Weighted Anderson clusters for the spin-1 Heisenberg J₁–J₂ chain with four-spin exchange

Each site n ∈ ℤ has a spin Sₙ of length 1 (ħ = 1), and

H = Σₙ [Sₙ·Sₙ₊₁ + Sₙ·Sₙ₊₂ − 0.5 (Sₙ·Sₙ₊₂)(Sₙ₊₁·Sₙ₊₃)].

Bound the ground-state energy per site, e, by sharing each coupling among its copies in a finite cluster, equally and then optimally.

Gaps come from the printed, rounded bounds.

If the translates of K add up to H, then e is at least K's lowest level. All bounds are verified and rounded outwards. On S₁…S₄, equal shares give

K = (1/3) (S₁·S₂ + S₂·S₃ + S₃·S₄) + (1/2) (S₁·S₃ + S₂·S₄) − (1/2) (S₁·S₃)(S₂·S₄).

For total spin 0, with S₁ + S₂ of length 0, 1 or 2, the matrix is [[−2, −11√3/18, −√5/6], [−11√3/18, −7/3, −5√15/18], [−√5/6, −5√15/18, −8/3]]. The sectors of K begin at −4.07202 for total spin 0 (3 multiplets), −2.747 for 1 (6), −1.330 for 2 (6), 0.362 for 3 (3) and 1.5 for 4 (1). The lowest is a root of 36λ³ + 252λ² + 497λ + 276. So e ≥ −4.073.

The lowest multiplet has ⟨S₁·S₂⟩ = −0.44, ⟨S₂·S₃⟩ = 0.40 and ⟨S₃·S₄⟩ = −0.44. To first order, moving part of a positive coupling to a copy with a higher mean raises the level. Optimizing and rounding gives

K = 0.25 S₁·S₂ + 0.5 S₂·S₃ + 0.25 S₃·S₄ + 0.5 S₁·S₃ + 0.5 S₂·S₄ − 0.5 (S₁·S₃)(S₂·S₄).

For total spin 0, with S₁ + S₂ of length 0, 1 or 2, the matrix is [[−5/3, −√3/2, −√5/6], [−√3/2, −9/4, −√15/4], [−√5/6, −√15/4, −37/12]]. The sectors of K begin at −4 for total spin 0, −2.683 for 1, −1.326 for 2, 0.191 for 3 and 1.5 for 4. So e ≥ −4.

Matrix-product states of bond dimension χ give e ≤ −1.882 (χ = 2), −2.295 (χ = 4), −2.339 (χ = 8), −2.386 (χ = 16), −2.429 (χ = 32) and −2.433 (χ = 48). The table has each cluster's lower bound with equal shares, that level's total spin, and the bound with optimized shares. A gap is the distance to −2.433 as a fraction of |e| ≈ 2.433.

cluster | states | equal shares | total spin | gap | optimized | gap | time
S₁…S₄ | 81 | −4.073 | 0 | 67% | −4 | 64% | 0.02 s
S₁…S₅ | 243 | −3.216 | 1 | 32% | −2.700 | 11% | 0.05 s
S₁…S₆ | 729 | −3.005 | 0 | 24% | −2.677 | 10% | 0.2 s
S₁…S₇ | 2187 | −2.778 | 0 | 14% | −2.646 | 8.8% | 0.3 s
S₁…S₈ | 6561 | −2.808 | 0 | 15% | −2.643 | 8.6% | 2 s
S₁…S₉ | 19683 | −2.673 | 0 | 9.9% | −2.532 | 4.1% | 5 s

So −2.532 ≤ e ≤ −2.433. The lower bound comes from the row S₁…S₉, by a separate certificate that is not printed. Optimized, S₁…S₇ already beats the −2.673 of nine spins with equal shares. On S₁…S₇ optimizing gains 0.132. With the rest kept equal, reweighting Sₙ·Sₙ₊₁ and Sₙ·Sₙ₊₂ alone recovers 99% of the unrounded gain; (Sₙ·Sₙ₊₂)(Sₙ₊₁·Sₙ₊₃) alone, 5% (separate gains need not add up).

On S₁…S₉, the rounded shares below, listed from left to right, prove e ≥ −2.535. This cluster's −2.532 in the table above uses the shares before rounding. At the optimum, some state of the lowest level gives all copies of a term one mean. The means are uncertified.

term | copies' means at equal shares | new shares | common mean at the optimum | trial state
Sₙ·Sₙ₊₁ | −1.21, 0.37, −0.25, −0.09, −0.09, −0.25, 0.37, −1.21 | 0.06, 0.12, 0.16, 0.16, 0.16, 0.16, 0.12, 0.06 | −0.129 | −0.114
Sₙ·Sₙ₊₂ | −1.29, −1.53, −1.39, −1.27, −1.39, −1.53, −1.29 | 0.31, −0.14, 0.44, −0.22, 0.43, −0.13, 0.31 | −1.400 | −1.367
(Sₙ·Sₙ₊₂)(Sₙ₊₁·Sₙ₊₃) | 2.02, 2.13, 1.81, 1.81, 2.13, 2.02 | −0.03, −0.11, −0.11, −0.11, −0.11, −0.03 | 2.005 | 1.904

Periodic rings have the uncertified energies per site −2.6395 for 8 sites (below [−2.532, −2.433]), −2.2551 for 9 (above) and −2.3348 for 10 (above).

With coupling J on (Sₙ·Sₙ₊₂)(Sₙ₊₁·Sₙ₊₃), the cluster S₁…S₄ has these rounded best shares. The upper bounds use χ ≤ 16.

J | equal-share bound | shares of Sₙ·Sₙ₊₁ | Sₙ·Sₙ₊₂ | e ≥ | e ≤
−0.25 | −3.111 | 0.25, 0.5, 0.25 | 0.5, 0.5 | −3 | −1.931
−0.75 | −5.054 | 0.25, 0.5, 0.25 | 0.5, 0.5 | −5 | −2.855
−1 | −6.042 | 0.25, 0.5, 0.25 | 0.5, 0.5 | −6 | −3.322
−1.5 | −8.030 | 0.25, 0.5, 0.25 | 0.5, 0.5 | −8 | −4.280